Nucleation of superconductivity at a surface in a reversing magnetic field

The linearized Ginzburg–Landau operator H = −∂²/∂x² + (−i∂/∂y − A(x))² + V(x) acts in the continuum half-plane, with ∂ψ/∂x = ½ψ at x = 0. The field B = A′ is −0.5 for 0 < x < 1 and 1 for x > 1, and A(0) = 0. V is −0.5 for 0 < x < 1, and otherwise 0. Enclose E, the bottom of the spectrum.

Bounds are rounded outwards (lower ones down, upper ones up), and the least values of G and the parabolas' minima are rounded down. Gaps come from the printed numbers.

Here A = −½x and x − 1.5 in turn. For ψ = e^(iky)f(x), the potential for f is (A − k)² + V, with lowest level E(k).

From above, take f = 6 + x − x² on 0 < x < 3, and 0 elsewhere.
x | ∫f² | ∫f′² | ∫Af² | ∫A²f²
0 to 1 | 1141/30 | 1/3 | −1141/120 | 331/105
1 to 3 | 496/15 | 62/3 | 44/15 | 632/105
The best k is ⟨A⟩ ≈ −0.0925, with energy 0.2954 + 0.1290 − 0.0086 − 0.0143 (the last from V and the boundary), so E ≤ 0.402.

At k = −0.1, for any continuous F, expanding ∫(f′ + Ff)² ≥ 0 bounds E(k) by the least of G = F′ − F² + (A + 0.1)² + V.
x | F | G | least
0 to 0.25 | −0.5 + x | 0.26 + 0.9x − 0.75x² | 0.260
0.25 to 0.5 | −0.45 + 0.8x | 0.1075 + 0.62x − 0.39x² | 0.238
0.5 to 0.75 | −0.41 + 0.72x | 0.0619 + 0.4904x − 0.2684x² | 0.240
0.75 to 1 | −0.38 + 0.68x | 0.0456 + 0.4168x − 0.2124x² | 0.238
1 to 1.25 | −0.06 + 0.36x | 2.3164 − 2.7568x + 0.8704x² | 0.230
1.25 to 1.5 | −0.26 + 0.52x | 2.4124 − 2.5296x + 0.7296x² | 0.259
1.5 to 1.75 | −0.32 + 0.56x | 2.4176 − 2.4416x + 0.6864x² | 0.246
1.75 to 2 | −0.32 + 0.56x | 2.4176 − 2.4416x + 0.6864x² | 0.246
2 to 2.25 | −0.24 + 0.52x | 2.4224 − 2.5504x + 0.7296x² | 0.240
2.25 to 2.5 | 0.03 + 0.4x | 2.3591 − 2.824x + 0.84x² | 0.257
above 2.5 | −1.47 + x | 0.7991 + 0.14x | 1.149
The boundary term has the right sign, as F(0) = −0.5 ≥ −0.5, so E(−0.1) ≥ 0.230, against an uncertified estimate of 0.313.

Outside −3 ≤ k ≤ 2.5, |A − k| ≥ 2.5 for 0 ≤ x ≤ 1. Any zero of A − k then has 2.5 magnetic lengths of uniform field on each side. Cut out with Neumann ends, that oscillator starts above 0.98|B|, and the potential is higher everywhere else, so E(k) ≥ 0.98. In between, E(k) − k² is a minimum of functions linear in k, so it's concave and lies above its chords. Fine step potentials bound E(k) at each node:
k | E(k) ≥ | parabola below E back to the last node (rounded) | its minimum
−3 | 8.095 | – | –
−0.6 | 0.510 | k² + 0.4396k + 0.4138 | 0.510 at −0.6
−0.2 | 0.317 | k² + 0.3175k + 0.3405 | 0.317 at −0.2
−0.1 | 0.312 | k² + 0.2500k + 0.3270 | 0.311 at −0.13
0 | 0.324 | k² + 0.2200k + 0.3240 | 0.312 at −0.1
0.3 | 0.448 | k² + 0.1133k + 0.3240 | 0.324 at 0
1.1 | 0.938 | k² − 0.7875k + 0.5943 | 0.439 at 0.39
2.5 | 0.999 | k² − 3.5564k + 3.6401 | 0.478 at 1.78
The weakest stretch, −0.2 to −0.1, gives E ≥ 0.311.

Finite elements at k = −0.123 give E ≤ 0.312444. Adding nodes where the bound is weakest, with each E(k) bounded to five places:
nodes | weakest k | lower | gap/max abs(B) | seconds
2 | 0.40 | −3.5 | 3.8 | 0.5
4 | 0.27 | 0.251 | 0.061 | 0.8
7 | −0.15 | 0.3101 | 0.0023 | 1
9 | −0.12 | 0.312386 | 5.8e-5 | 2
With 9 nodes, the parabolas stay above the unrounded upper bound outside [−0.13, −0.1], so any minimizing k lies there.

At k = −0.123, ⟨x⟩ ≈ 0.95, ⟨(A − k)²⟩ ≈ 0.118 and E″ ≈ 1.7, and the regions hold 0.5833 and 0.4167 of the state (uncertified). The band dips at least 0.687 below the bulk Landau level 1.